Flux 0 or π in the spinless t–V model on a chain with triangles and three sites per cell

Spinless fermions move on an infinite one-dimensional lattice with sites A, B and C in each cell. Each cell's bonds, with the far end's cell offset in brackets, are of four types:
  α: A–B, A–C
  β: B–C
  γ: B–B(1), C–C(1)
  δ: B–C(1)
Coordination numbers are 2 for A, and 5 for B and C.

  H = Σ_bonds [−t T_ij + V n_i n_j],

with T_ij = c†_i c_j + h.c. and n_i = c†_i c_i. Here t = 1 and V = −1. In a second model t has the opposite sign on B–C(1), in every cell. Which has the lower ground-state energy per site e, at n = 1/6, 1/3, 1/2, 2/3 and 5/6 fermions per site?

Bounds are rounded outwards (lower ones down, upper ones up). Gaps come from the printed numbers.

Only the product of signs around a ring matters. The mean diagonal element of the k-th power of the matrix −t_ij sums closed walks of k steps. For k = 2 to 5 it is 4, −6, 128/3 and −370/3 in the first model, and 4, 2, 32 and 50 in the second, so rings of three sites tell them apart.

Lower bounds come from Anderson's argument. In a symmetry-averaged state equivalent terms have equal means, so one cell of H − μ Σ n_i has the same mean as any cluster operator h with the same total coefficient for each type of term. That mean is at least the lowest level of h over all particle numbers. The equivalent sites are B ~ C. In the second model the symmetries may change signs of c, so within a type a hopping on a reversed bond counts with a minus sign. The coefficients are optimized on the sites B0 C0 A1 B1 C1 C2, and then on B0 C0 A1 B1 C1 A2 B2 C2 A3 B3 C3 B4 C4, there with T_ij and n_i n_j allowed on further pairs, in 6 s a point. Sites are named by position, so B1 is site B of cell 1. Upper bounds are from matrix-product states of bond dimension up to 56. The gap between the two is given relative to the energy that the upper bound gains over uncorrelated sites, filled at random.

For the first model at n = 1/2, with sites numbered from 1 as listed, the coefficients on six sites, at μ = −1.71, round to
  h = −0.82 T_34 − 1.18 T_35 − 0.1 T_12 − 0.9 T_45 − 0.54 T_14 − 0.67 T_25 − 0.79 T_56 − 0.53 T_15 − 0.47 T_46 − 0.61 n_3 n_4 − 1.39 n_3 n_5 + 0.21 n_1 n_2 − 1.21 n_4 n_5 − 0.19 n_1 n_4 − 1.26 n_2 n_5 − 0.55 n_5 n_6 − 0.67 n_1 n_5 − 0.33 n_4 n_6 + 1.71 n_3 + 0.24 n_1 + 0.61 n_2 + 0.6 n_4 + 1.63 n_5 + 0.34 n_6.
With 0, 1, 2, … fermions the lowest levels are about 0.00, −1.387, −1.386, −1.387, −1.388, −1.387, −0.87. The proved minimum gives e ≥ [−1.3882 − 1.71 × 1.5]/3 ≥ −1.3178. A separate certificate, not shown, has less rounded coefficients, and its own minimum over all particle numbers gives −1.3175.

For the second, the coefficients on six sites, at μ = −2.03, round to
  h = −0.58 T_34 − 1.42 T_35 − 0.01 T_12 − 0.99 T_45 − 0.12 T_14 − 0.92 T_25 − 0.96 T_56 + 0.92 T_15 + 0.08 T_46 − 0.96 n_3 n_4 − 1.04 n_3 n_5 + 0.21 n_1 n_2 − 1.21 n_4 n_5 − 0.29 n_1 n_4 − 0.83 n_2 n_5 − 0.88 n_5 n_6 − 0.86 n_1 n_5 − 0.14 n_4 n_6 + 2.03 n_3 + 0.66 n_1 + 0.43 n_2 + 1.07 n_4 + 1.27 n_5 + 0.63 n_6.
The levels are about 0.00, −1.303, −1.302, −1.303, −1.297, −0.83, 0.09. The proved minimum gives e ≥ [−1.3034 − 2.03 × 1.5]/3 ≥ −1.4495. A separate certificate with less rounded coefficients gives −1.4475.

The table's other lower bounds, including all those on 13 sites, come from separate certificates that are not shown. Unless stated otherwise, what follows uses the better lower bound in each row.
n | model | lower bound, 6 sites | lower bound, 13 sites | upper bound | uncorrelated sites | gap
1/6 | first | −0.6967 | −0.6440 | −0.6305 | −0.0556 | 2.3%
1/6 | second | −0.5243 | −0.4973 | −0.4864 | −0.0556 | 2.5%
1/3 | first | −1.0254 | −0.9788 | −0.9643 | −0.2222 | 2.0%
1/3 | second | −1.0331 | −0.9768 | −0.9611 | −0.2222 | 2.1%
1/2 | first | −1.3175 | −1.2758 | −1.2683 | −0.5000 | 0.98%
1/2 | second | −1.4475 | −1.4106 | −1.3988 | −0.5000 | 1.3%
2/3 | first | −1.6012 | −1.5481 | −1.5450 | −0.8889 | 0.47%
2/3 | second | −1.6871 | −1.6304 | −1.6180 | −0.8889 | 1.7%
5/6 | first | −1.8334 | −1.8068 | −1.8034 | −1.3889 | 0.82%
5/6 | second | −1.8459 | −1.8299 | −1.8166 | −1.3889 | 3.1%

The second energy minus the first lies, at
  n = 1/6: between −0.4973 + 0.6305 = 0.1332 and −0.4864 + 0.6440 = 0.1576, so the first model is lower.
  n = 1/3: between −0.9768 + 0.9643 = −0.0125 and −0.9611 + 0.9788 = 0.0177, so these bounds do not decide. The trial energies differ by 0.0032.
  n = 1/2: between −1.4106 + 1.2683 = −0.1423 and −1.3988 + 1.2758 = −0.123, so the second model is lower.
  n = 2/3: between −1.6304 + 1.5450 = −0.0854 and −1.6180 + 1.5481 = −0.0699, so the second model is lower.
  n = 5/6: between −1.8299 + 1.8034 = −0.0265 and −1.8166 + 1.8068 = −0.0098, so the second model is lower.
The 6-site bounds already decide n = 1/6, 1/2 and 2/3. By continuity the two energies cross between n = 1/6 and 1/2.